An exciton moving across a magnetic field

An electron and a hole with mass ratio m_h/m_e = 7 have pseudomomentum K = 2 across a field B = 4, which puts their guiding centres K/B = 0.5 apart. In units with reduced mass and Coulomb coupling 1, their relative motion has H = ½(p + A)² + 0.875(x − 0.5)² + 0.875y² − 1/r, with A = (−1.5y, 1.5x, 0). Enclose E, the lowest level with even parity under z → −z, in the 3D continuum.

Bounds, including intermediate ones, are rounded outwards (lower ones down, upper ones up), and each ε up to which W ≥ 0 is proved is rounded down. Gaps and percentages come from the printed numbers.

Expanded, H = H₀ − 1/r with H₀ = ½p² + 2ρ² − 0.875x + 1.5L_z + 7/32, where ρ² = x² + y². Its normal modes have Ω⁴ − 12.5Ω² + 3.0625 = 0, or Ω = 0.5 and 3.5, and motion along z is free. So its spectrum in the sector starts at E₀ = 2.

By the diamagnetic inequality, 0.27(p + A)² − 1/r ≥ −0.5/0.54. The rest of H is at least 1.131, so E ≥ 0.205. Giving 0.155p² to the attraction puts its level n = 1 at −0.5/0.31. Then H₀ − 0.155p² has Ω⁴ − 10.02Ω² + 0.2601 = 0, or Ω = 0.16132 and 3.1613; and a classical minimum of −0.29917, so it's at least 1.362. Together, E ≥ −0.251. From above, the trial function e^(−λr) with nℓ, m = 1s, 0 has ⟨H⟩ = 0.5λ² − λ + 7/32 + 4/λ², and λ = 2 gives E ≤ 1.219.

To prove E ≥ ε, show that H − ε has no negative eigenvalue. For a share t of the kinetic energy, write H − ε = [t(p² + λ²)/2 − 1/r] + W. The bracket is diagonal in the Sturmians, which are Coulomb functions with the common exponent λ and ⟨1/r⟩ = 1. Its entries are tλn − 1, with n = radial nodes + ℓ + 1, so only the first few are negative. If W ≥ 0, then W ≥ WP(PWP)⁻¹PW for any projector P (Aronszajn), and with P on a few Sturmians that leaves a finite matrix. For one function φ, with w = ⟨s, Wφ⟩ on each Sturmian s, the determinant changes sign, so that one negative eigenvalue is lifted, if ⟨φ, Wφ⟩ + Σw²/(tλn − 1) < 0. Sturmians left out of a table have w = 0.

Take t = 0.28, λ = 2.5 and ε = 0.53. Then H₀ − 0.14p² has Ω⁴ − 10.26Ω² + 0.3969 = 0, or Ω = 0.1971 and 3.197; and a classical minimum of −7/32, so it's at least 1.4783. That is at least ε + tλ²/2 = 1.405, so W ≥ 0. For the single Sturmian φ with nℓ, m = 1s, 0, which L_z annihilates,
  Wφ = [1.8/r − 3.43625 + 2ρ² − 0.875x]φ.
The table has each operator's element between s and φ at λ = 1. By scaling, w is their sum with the weights −3.43625/2.5 = −1.3745, 2/2.5³ = 0.128 and −0.875/2.5² = −0.14, plus 1.8 for s = φ.
s (nℓ, m) | overlap | ρ² | x | w | tλn − 1 | w²/(tλn − 1)
1s, 0 | 1 | 2 | 0 | 0.6815 | −0.3 | −1.548
2s, 0 | −√2/2 | −3√2 | 0 | 0.4289 | 0.4 | 0.4599
2p, 1 | 0 | 0 | −1 | 0.1400 | 0.4 | 0.04900
2p, −1 | 0 | 0 | 1 | −0.1400 | 0.4 | 0.04900
3s, 0 | 0 | 2√3 | 0 | 0.4434 | 1.1 | 0.1787
3p, 1 | 0 | 0 | 1/2 | −0.07000 | 1.1 | 0.0045
3p, −1 | 0 | 0 | −1/2 | 0.07000 | 1.1 | 0.0045
3d, 0 | 0 | −√6 | 0 | −0.3135 | 1.1 | 0.08935
4s, 0 | 0 | −1 | 0 | −0.1280 | 1.8 | 0.009102
4d, 0 | 0 | 1 | 0 | 0.1280 | 1.8 | 0.009102
The last column and ⟨φ, Wφ⟩ = 0.6815 add up to −0.013 < 0. That lifts the bracket's only negative entry, so E ≥ 0.53.

Now P takes all Sturmians with n ≤ N. The upper bound is Rayleigh–Ritz's in the same shells, with its own λ, and both are checked in interval arithmetic.
N | functions | λ | t | lower | upper | gap/binding | seconds, given λ
1 | 1 | 2.4 | 0.29 | 0.53 | 1.22 | 0.60 | 0.01
2 | 4 | 3.5 | 0.17 | 0.70 | 1.02 | 0.28 | 0.02
3 | 10 | 2.5 | 0.25 | 0.765 | 0.904 | 0.12 | 0.01
5 | 35 | 4 | 0.124 | 0.826 | 0.852 | 0.022 | 0.03
7 | 84 | 4 | 0.123 | 0.8387 | 0.8432 | 0.0039 | 0.08
10 | 220 | 4 | 0.122 | 0.84114 | 0.84158 | 3.8e-4 | 0.4
14 | 560 | 4 | 0.122 | 0.841391 | 0.841416 | 2.2e-5 | 2
The binding energy obeys 1.158584 ≤ E₀ − E ≤ 1.158609, and relative gaps use its lower end. The earlier lower bounds fall short of the best upper one by 55% (diamagnetic inequality), 94% (shared kinetic energy) and 27% (one-function projection).

Keeping only the lowest angular momenta, at N = 10 and the same λ, with t searched afresh:
max ℓ | its weight in ψ at N = 14 (uncertified) | lower | upper
0 | 0.8755 | 0.67 | 1.05
1 | 0.0711 | 0.756 | 0.96
2 | 0.0416 | 0.821 | 0.871
3 | 0.0069 | 0.829 | 0.857
4 | 0.0033 | 0.8371 | 0.8469

At N = 10 and λ = 4, a small t leaves more Sturmians with tλn < 1, and a large t makes W ≥ 0 fail sooner:
t | 1/(tλ) | W ≥ 0 is proved up to ε = | lower
0.01 | 25.0 | 1.907 | none found
0.03 | 8.33 | 1.720 | 0.830
0.07 | 3.57 | 1.345 | 0.8402
0.122 | 2.05 | 0.850 | 0.84114
0.24 | 1.04 | −0.326 | −0.33

The best Ritz function's moments (uncertified), with the first trial's in brackets, are ⟨1/r⟩ ≈ 1.61 (2.00), ⟨x²⟩ ≈ 0.264 (0.250), ⟨y²⟩ ≈ 0.198 (0.250), ⟨z²⟩ ≈ 0.497 (0.250), ⟨x⟩ ≈ 0.229 (0) and ⟨L_z⟩ ≈ −0.0808 (0).

Varying m_h/m_e, which leaves E₀ the same:
m_h/m_e | binding at least | at most
1.25 | 1.1078 | 1.1080
2 | 1.1137 | 1.1139
5 | 1.1428 | 1.1430
7 | 1.1585 | 1.1587